Critical couplings of the ion-sphere potential in two dimensions, from Birman–Schwinger traces

In the continuum in two dimensions, H = −∇² − g v(r) (ħ = 1, mass ½), with v(r) = 1/r − 3/2 + r²/2 for r < 1 and v = 0 beyond. Bound states with |m| = 1 appear at couplings g₁ < g₂ < …. Bound the first two from the sums Tₙ = Σⱼ gⱼ⁻ⁿ, then repeat for |m| = 2 and for |m| = 3.

Bounds are rounded outwards (lower ones down, upper ones up). Percentages come from the printed numbers.

At zero energy the radial function is r f, with f″ + 3f′/r = −g v f and f(0) = 1. It joins 1/r at r = 1 when the Jost function D(g) = f(1) + f′(1)/2 vanishes. In f = Σ(−g)ⁿfₙ, with f₀ = 1, the step from v fₙ to fₙ₊₁ turns r^p into r^(p+2)/((p + 2)(p + 4)). With D = Σ(−g)ⁿdₙ, so that dₙ₊₁ = ∫₀¹ r v fₙ dr/2:

v f₀ = 1/r − 3/2 + r²/2
f₁ = r/3 − 3r²/16 + r⁴/48
d₁ = 1/2 − 3/8 + 1/16 = 3/16 = 0.1875
v f₁ = 1/3 − 11r/16 + 9r²/32 + 3r³/16 − r⁴/8 + r⁶/96
f₂ = r²/24 − 11r³/240 + 3r⁴/256 + 3r⁵/560 − r⁶/384 + r⁸/7680
d₂ = 1/12 − 11/96 + 9/256 + 3/160 − 1/96 + 1/1536 = 33/2560 ≈ 0.01289063
v f₂ = r/24 − 13r²/120 + 103r³/1280 + 463r⁴/53760 − 451r⁵/13440 + 5r⁶/512 + 151r⁷/53760 − 23r⁸/15360 + r¹⁰/15360
f₃ = r³/360 − 13r⁴/2880 + 103r⁵/44800 + 463r⁶/2580480 − 451r⁷/846720 + r⁸/8192 + 151r⁹/5322240 − 23r¹⁰/1843200 + r¹²/2580480
d₃ = 31477/67737600 ≈ 0.0004646902
d₄ ≈ 0.00001033472, d₅ ≈ 1.560179×10⁻⁷, d₆ ≈ 1.703552×10⁻⁹

Decimals are shown rounded, and later steps use unrounded values. D is the determinant Π(1 − g/gⱼ) of a positive kernel, so T₁ = d₁, T₂ = d₁T₁ − 2d₂, and so on by Newton's identities:

T₂ = 9/256 − 33/1280 = 3/320 = 0.009375
T₃ = 9/5120 − 99/40960 + 31477/22579200 = 66373/90316800 ≈ 0.0007348910
T₄ ≈ 0.00013779206 − 0.00012084961 + 0.00008712942 − 0.00004133888 ≈ 0.00006273299
T₅ ≈ 5.488031×10⁻⁶, T₆ ≈ 4.839792×10⁻⁷

Positivity means Tₙ^(−1/n) < g₁ < Tₙ₋₁/Tₙ. By Bonferroni's inequalities, the first zero of D cut off at order n is a lower bound for odd n and an upper one for even n. A validated node count gives 11.29029 < g₁ < 11.29030, and brackets give each printed bound's relative error, from the middle of that interval.

n | Tₙ^(−1/n) | Tₙ₋₁/Tₙ | zero at order n
1 | 5.3 (53%) | none | 5.3 (53%)
2 | 10.32 (8.6%) | 20.0 (77%) | none
3 | 11.08 (1.9%) | 12.8 (13%) | 9.2 (19%)
4 | 11.236 (0.48%) | 11.72 (3.8%) | none
5 | 11.275 (0.14%) | 11.44 (1.3%) | 11.17 (1.1%)
6 | 11.2857 (0.041%) | 11.340 (0.44%) | 11.303 (0.11%)

Four traces also define a 2×2 Ritz problem, (T₁ − gT₂)(T₃ − gT₄) = (T₂ − gT₃)², or g² − 101.3969g + 1038.380 = 0. Its roots G₁ ≈ 11.55828 and G₂ ≈ 89.839 give g₁ ≤ 11.56, 1.6 times closer than T₃/T₄, and g₂ ≤ 89.9. Taking G₂⁻⁴ ≈ 1.54×10⁻⁸ out of T₄ raises that trace's bound from 11.23636 to g₁ ≥ 11.23705, which removes 1.3% of its error. Taking G₁⁻² ≈ 0.0074854 out of T₂ gives g₂ ≥ 23.0, which is 25% below the node count's g₂ ≈ 30.863.

For |m| = 2, the divisor is (p + 2)(p + 6) and D = f(1) + f′(1)/4:
v f₀ = 1/r − 3/2 + r²/2
f₁ = r/5 − r²/8 + r⁴/64
d₁ = 1/4 − 3/16 + 1/32 = 3/32 = 0.09375
v f₁ = 1/5 − 17r/40 + 3r²/16 + 37r³/320 − 11r⁴/128 + r⁶/128
f₂ = r²/60 − 17r³/840 + 3r⁴/512 + 37r⁵/14400 − 11r⁶/7680 + r⁸/12288
d₂ = 1/40 − 17/480 + 3/256 + 37/6400 − 11/3072 + 1/4096 = 1151/307200 ≈ 0.003746745
d₃ ≈ 0.00008673966, d₄ ≈ 1.328968×10⁻⁶
T₂ = 9/1024 − 1151/153600 = 199/153600 ≈ 0.001295573
T₃ = 199/1638400 − 1151/3276800 + 1128103/4335206400 = 32971/1083801600 ≈ 0.00003042162
T₄ ≈ 2.85202684×10⁻⁶ − 4.85418108×10⁻⁶ + 8.13184322×10⁻⁶ − 5.31587319×10⁻⁶ ≈ 8.138158×10⁻⁷
Then g² − 286.1656g + 9105.312 = 0, so 33.29 ≤ g₁ ≤ 36.5 and, from T₃, 46.7 ≤ g₂ ≤ 250.

For |m| = 3, the divisor is (p + 2)(p + 8) and D = f(1) + f′(1)/6:
v f₀ = 1/r − 3/2 + r²/2
f₁ = r/7 − 3r²/32 + r⁴/80
d₁ = 1/6 − 1/8 + 1/48 = 1/16 = 0.0625
v f₁ = 1/7 − 69r/224 + 9r²/64 + 47r³/560 − 21r⁴/320 + r⁶/160
f₂ = r²/112 − 23r³/2016 + 9r⁴/2560 + 47r⁵/30800 − 7r⁶/7680 + r⁸/17920
d₂ = 1/84 − 23/1344 + 3/512 + 47/16800 − 7/3840 + 1/7680 = 59/33600 ≈ 0.001755952
d₃ = 3291/110387200, d₄ ≈ 3.466602×10⁻⁷
T₂ = 1/256 − 59/16800 = 53/134400 ≈ 0.0003943452
T₃ = 53/2150400 − 59/537600 + 9873/110387200 = 479/110387200 ≈ 4.339271×10⁻⁶
T₄ ≈ 2.71204451×10⁻⁷ − 6.92451460×10⁻⁷ + 1.863327451×10⁻⁶ − 1.386640626×10⁻⁶ ≈ 5.543982×10⁻⁸
Then g² − 578.2160g + 38143.90 = 0, so 65.1 ≤ g₁ ≤ 76.0 and, from T₄, 79 ≤ g₂ ≤ 503.

In these two cases node counts give g₁ ≈ 34.036 and 68.178, and g₂ ≈ 64.462 and 109.34, so g₂/g₁ goes from 2.73 to 1.89 and 1.60. Bargmann's 1/T₁ now falls short of g₁ by 69% and 77%, and T₂^(−1/2) by 18% and 26%. These intervals don't order the second |m| = 1 level and the first |m| = 3 level, which the node count puts at g ≈ 30.863 and 68.178.